Pair binding on the complete graph on 7 sites in the repulsive Hubbard model, over a range of U

The seven sites have one orbital each, and the 21 bonds are 1–2–…–7, 1–3, 1–4, 1–5, 1–6, 1–7, 2–4, 2–5, 2–6, 2–7, 3–5, 3–6, 3–7, 4–6, 4–7 and 5–7. The Hamiltonian is H = −t Σ hᵢⱼ + U Σ nᵢ↑nᵢ↓, where hᵢⱼ = Σσ (c†ᵢσ cⱼσ + h.c.) hops along a bond. Here t = 1, so energies are in units of t.

E(N) is the lowest energy of this finite model with N electrons, and Δ = E(6) + E(4) − 2E(5) is negative when a pair binds. What is its sign throughout 8 ≤ U ≤ 24?

Lower bounds are rounded down, and intervals where Δ's sign is proved are rounded inwards. Percentages come from the printed intervals.

The one-electron levels are −6 and 1 (six times), so five free electrons leave an open shell, with three in the six orbitals at 1. Values on a grid prove nothing in between, but each E is a minimum of functions linear in U, and so is concave. It therefore lies above the chord through any two lower bounds, between their points, and below the straight line ⟨H(U)⟩ of any one trial state, whose slope is that state's number of doubly occupied sites. The lower bounds below come from verified Cholesky factorizations (the numbers of multiplets are 441 for N = 4, 735 for N = 5 and 1225 for N = 6; 1.4 s in all), and the lines from the lowest state at each point, rounded upwards.

U | E(4) ≥ | line above E(4) | E(5) ≥ | line above E(5) | E(6) ≥ | line above E(6)
8 | −8.0778 | −9.1323 + 0.1319U | −6.4035 | −7.7825 + 0.1724U | −4.7930 | −6.4731 + 0.2101U
10 | −7.8420 | −8.8952 + 0.1054U | −6.0985 | −7.4456 + 0.1348U | −4.4224 | −6.0545 + 0.1633U
12 | −7.6519 | −8.681 + 0.0858U | −5.8577 | −7.1472 + 0.1075U | −4.1316 | −5.6845 + 0.1295U
13.8 | −7.5101 | −8.5079 + 0.0724U | −5.6815 | −6.911 + 0.0891U | −3.9200 | −5.3924 + 0.1068U
16 | −7.3656 | −8.3196 + 0.0597U | −5.5051 | −6.6595 + 0.0722U | −3.7093 | −5.0827 + 0.0859U
20 | −7.1615 | −8.0337 + 0.0437U | −5.2614 | −6.2885 + 0.0514U | −3.4210 | −4.6293 + 0.0605U
24 | −7.0093 | −7.8053 + 0.0332U | −5.0841 | −6.0019 + 0.0383U | −3.2134 | −4.2827 + 0.0446U

The lines above the mean of E(4) and E(6) from U = 20 and 24 meet at U ≈ 21.7803, at a height of −5.1967. The rival chord, under E(5), is at −5.1825 there and clears both ends too, so Δ < 0 on that whole interval. Between U = 20 and 24, the chord under E(5) minus the line −6.3315 + 0.0521U above the mean of E(4) and E(6) goes from 0.0281 to −0.0030, which gives Δ < 0 from 20 up to 23.614. The points were chosen one at a time, each near the middle of a long stretch that was still open. Using every interval's chords and the lines from its two ends, they decide this much:

point added | proved | share of the range left open
8 and 24 | Δ < 0 on (8, 8.35) and (23.4, 24) | 94%
16 | Δ < 0 on (8, 8.53), (15.21, 17.54) and (22.09, 24) | 70%
12 | Δ < 0 on (8, 8.9), (10.85, 13.7), (13.97, 17.54) and (22.09, 24) | 42%
20 | Δ < 0 on (8, 8.9), (10.85, 13.7) and (13.97, 24) | 14%
10 | Δ < 0 on (8, 13.7) and (13.97, 24) | 1.7%
13.8 | Δ < 0 on (8, 24) | 0%

Repulsion alone thus binds a pair here: at U = 12, two copies of the cluster gain at least 0.0665 (in units of t) by holding 4 and 6 electrons instead of 5 each.